The order of the low levels of BHeH⁶⁺ (line with spacings R and 2R, R = 1 bohr)

Two electrons move in the continuum around fixed nuclei: H, He and B lie on a line in that order, with spacings R and 2R, where R = 1. In atomic units Ĥ = h₁ + h₂ + 1/r₁₂, with h = −∇²/2 − 1/r_H − 2/r_He − 5/r_B. Energies omit the nuclear repulsion, 2/1 + 10/2 + 5/3 ≈ 8.667. The point group is C∞v, of whose rotations about the z axis only multiples of 45° are used to sort the states. Levels are numbered 1¹Σ⁺, 2¹Σ⁺, … in each sector. How much of their order can be proved?

Bounds are rounded outwards (lower ones down, upper ones up). Gaps come from the printed numbers.

The states of h below −2.04 are counted by the eigenvalues above 1 of its Birman–Schwinger kernel. Expanding that in 1518 Sturmians, with a bound on the rest, shows that eigenvalue number 19 is at most 0.953, so there are only 18: 8×σ + 4×π + δ. Gaussian orbitals |i⟩ approximate those, and π + 3×σ more allow for correlation. Bounds on their residuals prove h ≥ Σ eᵢ|i⟩⟨i| − 2.04(1 − P), where P projects on all 23. These are the main ones used below, with their radius about the centre of charge, their mean inverse distance from each kind of centre (which shows where they sit) and their e:

orbital | √⟨r²⟩ | ⟨1/r_H⟩ | ⟨1/r_He⟩ | ⟨1/r_B⟩ | e
1σ | 0.937 | 0.33 | 0.50 | 5.00 | −13.836
2σ | 1.22 | 0.84 | 1.83 | 0.66 | −5.583
3σ | 1.25 | 0.70 | 1.07 | 1.09 | −4.523
1π | 1.31 | 0.34 | 0.51 | 1.25 | −4.429
4σ | 1.7 | 0.28 | 0.39 | 1.29 | −4.169
2π | 1.8 | 0.57 | 0.77 | 0.59 | −3.083
5σ | 2.2 | 1.16 | 0.93 | 0.48 | −2.999

Without repulsion a configuration has its bare energy, the sum of its e. A state with an electron outside P is only known to lie above −13.836 − 2.04 = −15.876, a ceiling on every bound from these orbitals. Bazley's projection restores part of the repulsion: by Cauchy–Schwarz, 1/r₁₂ is at least the operator that is (Q r₁₂ Q)⁻¹ on a set Q of configurations and 0 elsewhere, so that replacement lowers every level. Here Q holds all 529 products, and the true Ĥ in the same space gives upper bounds (25 s). Each gap is relative to the level's distance below the one-electron ion at −13.835.

level | leading configuration (uncertified) | its bare energy | lower | upper | gap
1¹Σ⁺ | (1σ)² 99% | −13.836 − 13.836 = −27.672 | −24.999 | −24.684 | 2.9%
1³Σ⁺ | 1σ 2σ 97% | −13.836 − 5.583 = −19.419 | −18.846 | −18.838 | 0.16%
2¹Σ⁺ | 1σ 2σ 95% | −13.836 − 5.583 = −19.419 | −18.836 | −18.825 | 0.22%
2³Σ⁺ | 1σ 3σ 91% | −13.836 − 4.523 = −18.359 | −17.496 | −17.469 | 0.74%
3¹Σ⁺ | 1σ 3σ 88% | −13.836 − 4.523 = −18.359 | −17.404 | −17.334 | 2.0%
1³Π | 1σ 1π 95% | −13.836 − 4.429 = −18.265 | −17.245 | −17.208 | 1.1%
1¹Π | 1σ 1π 91% | −13.836 − 4.429 = −18.265 | −17.177 | −17.111 | 2.0%
3³Σ⁺ | 1σ 4σ 94% | −13.836 − 4.169 = −18.005 | −17.028 | −16.997 | 0.98%
4¹Σ⁺ | 1σ 4σ 92% | −13.836 − 4.169 = −18.005 | −16.928 | −16.850 | 2.6%
4³Σ⁺ | 1σ 5σ 93% | −13.836 − 2.999 = −16.835 | −16.403 | −16.363 | 1.6%
5¹Σ⁺ | 1σ 5σ 89% | −13.836 − 2.999 = −16.835 | −16.390 | −16.342 | 1.9%
2³Π | 1σ 2π 93% | −13.836 − 3.083 = −16.919 | −16.384 | −16.349 | 1.4%
2¹Π | 1σ 2π 89% | −13.836 − 3.083 = −16.919 | −16.367 | −16.319 | 1.9%

The same calculation puts every other level at −15.921 or above, so exactly 5·1 + 2·2 + 4·3 + 2·6 = 33 states lie lower, counting each level's spin and spatial degeneracy. The proved order is 1¹Σ⁺ < 1³Σ⁺ < 2¹Σ⁺ < 2³Σ⁺ < 3¹Σ⁺ < 1³Π < 1¹Π < 3³Σ⁺ < 4¹Σ⁺ < {4³Σ⁺, 5¹Σ⁺, 2³Π, 2¹Π}, with overlapping enclosures in braces.

Separate Temple–Lehmann bounds with correlated Gaussians narrow 1¹Σ⁺ to [−24.7015774, −24.7015582], 1³Σ⁺ to [−18.839420, −18.839186], 2¹Σ⁺ to [−18.82761, −18.82697] and 1³Π to [−17.21736, −17.21623].

Where one configuration makes up at least half of both a triplet and a singlet of the same symmetry, the best of these enclosures test Hund's rule. The means are those of the pure configuration in each spin:

configuration | levels | ⟨r₁₂⟩ | ⟨1/r₁₂⟩ | singlet − triplet | lower level
1σ 2σ | 1³Σ⁺, 2¹Σ⁺ | 1.85, 1.85 | 0.625, 0.660 | [0.011576, 0.012450] | triplet
1σ 3σ | 2³Σ⁺, 3¹Σ⁺ | 1.48, 1.45 | 0.917, 1.08 | [0.065, 0.162] | triplet
1σ 1π | 1³Π, 1¹Π | 1.08, 1.02 | 1.13, 1.30 | [0.03923, 0.10636] | triplet
1σ 4σ | 3³Σ⁺, 4¹Σ⁺ | 1.15, 1.11 | 1.04, 1.25 | [0.069, 0.178] | triplet
1σ 5σ | 4³Σ⁺, 5¹Σ⁺ | 2.70, 2.70 | 0.467, 0.485 | [−0.027, 0.061] | undecided
1σ 2π | 2³Π, 2¹Π | 2.11, 2.10 | 0.571, 0.595 | [−0.018, 0.065] | undecided